The size of the ground state of a linear potential with a Yukawa centre, from energies alone

In the continuum in three dimensions, H = −∇² + V(r) (ħ = 1, mass ½), with V(r) = r − e^(−0.5r)/r. Without its wavefunction, bound the ground state's kinetic energy ⟨T⟩, ⟨r²⟩, ⟨1/r⟩, the probability P of r < 1.5, and the polarizability α, defined by the second-order shift −½αF² under a potential Fz. Each gap is relative to the middle of its interval.

Bounds are rounded outwards (lower ones down, upper ones up), and the least transition energy Δ is rounded down. Gaps and other percentages come from the printed numbers.

Validated node counts give 1.770581 < E < 1.770582 for the ground state, and put the lowest p level above 3.141077. So every dipole transition costs at least Δ = 1.37049. The Thomas–Reiche–Kuhn sum Σ(Eₙ − E)|⟨n|z|0⟩|² = 1 then gives ⟨r²⟩ ≤ 3/Δ ≤ 2.1890 and ⟨T⟩ ≥ 3Δ/4 ≥ 1.0278 (Bertlmann–Martin).

For any f, the ground-state energy E(δ) of H + δf is concave in δ, with slope ⟨f⟩ at 0. So ⟨f⟩ lies between (E(δ) − E)/δ and (E − E(−δ))/δ, which need only lower bounds on E(±δ) and the upper bound on E. A numerical wavefunction was used to choose the size of δ, but any δ gives valid bounds.

For f = T, which changes the mass:
δ | E(δ) above | lower | E(−δ) above | upper | gap
0.1 | 1.8779 | 1.07 | 1.6522 | 1.19 | 11%
0.02 | 1.792854 | 1.113 | 1.747872 | 1.136 | 2.0%
0.004 | 1.775070 | 1.1220 | 1.766074 | 1.1270 | 0.44%

For f = r², H − δf is unbounded below, which gives no upper bound:
δ | E(δ) above | lower
0.05 | 1.872076 | 2.029
0.01 | 1.791603 | 2.102
0.002 | 1.774818 | 2.1180

For f = 1/r:
δ | E(δ) above | lower | E(−δ) above | upper | gap
0.1 | 1.87298 | 1.023 | 1.66554 | 1.051 | 2.7%
0.02 | 1.791269 | 1.0343 | 1.749787 | 1.0398 | 0.53%
0.004 | 1.774727 | 1.0362 | 1.766431 | 1.0378 | 0.15%

For P, f is 1 inside r = 1.5 and 0 outside:
δ | E(δ) above | lower | E(−δ) above | upper | gap
0.2 | 1.89912 | 0.642 | 1.63626 | 0.672 | 4.6%
0.04 | 1.796768 | 0.6546 | 1.744163 | 0.6605 | 0.90%
0.008 | 1.775837 | 0.6568 | 1.765316 | 0.6583 | 0.23%

From ⟨T⟩ ≤ 1.127, Heisenberg's inequality gives ⟨r²⟩ ≥ 2.25/⟨T⟩ ≥ 1.9964, and its Coulomb version gives ⟨1/r⟩ ≤ √⟨T⟩ ≤ 1.0617. The first is exact for a Gaussian and the second for an exponential. At the uncertified true values, ⟨T⟩ ≈ 1.1244, ⟨r²⟩ ≈ 2.1225 and ⟨1/r⟩ ≈ 1.0370, these two inequalities miss by 5.7% and 2.3%, while the sum rule misses ⟨r²⟩ by 3.1% and ⟨T⟩ by 8.6%.

Altogether 2.118 ≤ ⟨r²⟩ ≤ 2.189. Since α = 2Σ|⟨n|z|0⟩|²/(Eₙ − E), Cauchy–Schwarz with the sum rule gives α ≥ ⟨r²⟩²/4.5 ≥ 0.996 (Kirkwood), and replacing each denominator by Δ gives α ≤ 2⟨r²⟩/(3Δ) ≤ 1.065.

The same steps for other parameters, each with its own small δ:
- V = r − e^(−2r)/r has Δ = 1.1653 and 0.8739 ≤ ⟨T⟩ ≤ 0.9316, so 2.415 ≤ ⟨r²⟩ ≤ 2.575, which miss the uncertified 2.5244 by 4.3% and 2.0%. Concavity gives ⟨r²⟩ ≥ 2.518, so 1.40 ≤ α ≤ 1.48.
- V = r − 4e^(−0.5r)/r has Δ = 3.8458 and 2.884 ≤ ⟨T⟩ ≤ 4.442, so 0.5065 ≤ ⟨r²⟩ ≤ 0.7801, which miss the uncertified 0.64724 by 22% and 21%. Concavity gives ⟨r²⟩ ≥ 0.6421, so 0.0916 ≤ α ≤ 0.136.
- V = r − 4e^(−2r)/r has Δ = 2.1762 and 1.632 ≤ ⟨T⟩ ≤ 2.696, so 0.8345 ≤ ⟨r²⟩ ≤ 1.379, which miss the uncertified 1.1447 by 27% and 20%. Concavity gives ⟨r²⟩ ≥ 1.138, so 0.287 ≤ α ≤ 0.423.